The dipole polarizability of a two-scale Coulomb well, in two dimensions

One particle moves in the 2D continuum with H = −½∇² + V and V = −1/(8r) + [15/32 − 3/(8r)]/[1 + (1/4) exp(3r/4)]. The positive function ψ = exp(−r) + (1/4) exp(−r/4) solves Hψ = Eψ with E = −1/32, and so is the ground state. For W = r cos φ, bound α = 2⟨Wψ|(H − E)⁻¹|Wψ⟩/⟨ψ|ψ⟩ from both sides, using only averages in ψ. Bounds are rounded outwards. Widths are taken from the printed bounds; other table entries, intermediate steps and diagnostics use unrounded values.

As an exception, percentages come from the printed numbers.

The density ψ² has ⟨r⟩ = 881/410, ⟨r²⟩ = 38019/4100, ⟨r³⟩ = 658527/10250 and ⟨r⁴⟩ ≈ 606.834. With u = rψ′/ψ, ⟨u²⟩ = 2643/2050, ⟨u²r⟩ = 1443/250 and ⟨u²r²⟩ = 895179/20500, and by parts ⟨2urᵏ⟩ = −(k + 2)⟨rᵏ⟩. The angular factor Y = cos φ has mean square 1/2, and −r²∇²Y = Y.

For a trial response Fψ, the energy above E is ½⟨|∇F|²⟩, so Hylleraas's principle reads α ≥ ⟨4FW − |∇F|²⟩. With F = f(r)Y this is (1/2)⟨4fr − f′² − f²/r²⟩. The best multiple of r gives Kirkwood's α ≥ (1/2)×(38019/2050)²/2 ≈ 85.98. Adding r² gives the matrix [2, 2643/410; 2643/410, 38019/820] and source v = (38019/2050, 658527/5125), so f = 0.6167 r + 2.686 r² and α ≥ (1/2)×356.520 ≈ 178.26.

From above, take any flow J that carries the induced charge, −∇·(ψ²J) = 2ψ²W. Then ⟨4FW − |∇F|²⟩ = ⟨|J|² − |J − ∇F|²⟩, so α ≤ ⟨|J|²⟩ (Thomson's principle), with no need for a gap. For J = aY r̂ + br∇Y, any a(r) fixes b = 2r² + ra′ + (1 + 2u)a, and α ≤ (1/2)⟨a² + b²⟩. A purely angular flow gives α ≤ 2⟨r⁴⟩ = 12440091/10250 ≈ 1214. For a = c, the bound is (1/2)[12440091/5125 − 2×(114057/2050)c + Bc²], with B = 4×(2643/2050) − 2 = 3236/1025. At c = 114057/6472 it is α ≤ 723.5. Two terms have B = [3236/1025, 52251/5125; 52251/5125, 1489671/20500] and the source 3v, so a = 0.9000 + 5.178 r and α ≤ 190.54.

With n terms on each side (powers 1, 2, 3, 4, … in f, and one lower in a):
n | ms | α ≥ | α ≤ | width/α
1 | 0.8 | 85 | 724 | 356%
2 | 2 | 178 | 191 | 7.2%
3 | 5 | 178.3 | 184.0 | 3.2%
4 | 7 | 178.5 | 183.6 | 2.8%
6 | 17 | 179.1 | 182.2 | 1.7%
8 | 29 | 179.24 | 180.04 | 0.45%
12 | 68 | 179.25 | 179.45 | 0.11%

Before rounding, the width is exactly ⟨|J − ∇F|²⟩. Kirkwood's value, 85.9872, is 52% too low. Read backwards with the last row, Unsöld's α ≤ 2⟨W²⟩/Δ limits the gap Δ from E to this channel's spectrum to at most 0.05174, which says less than the continuum's threshold, 1/32 above E.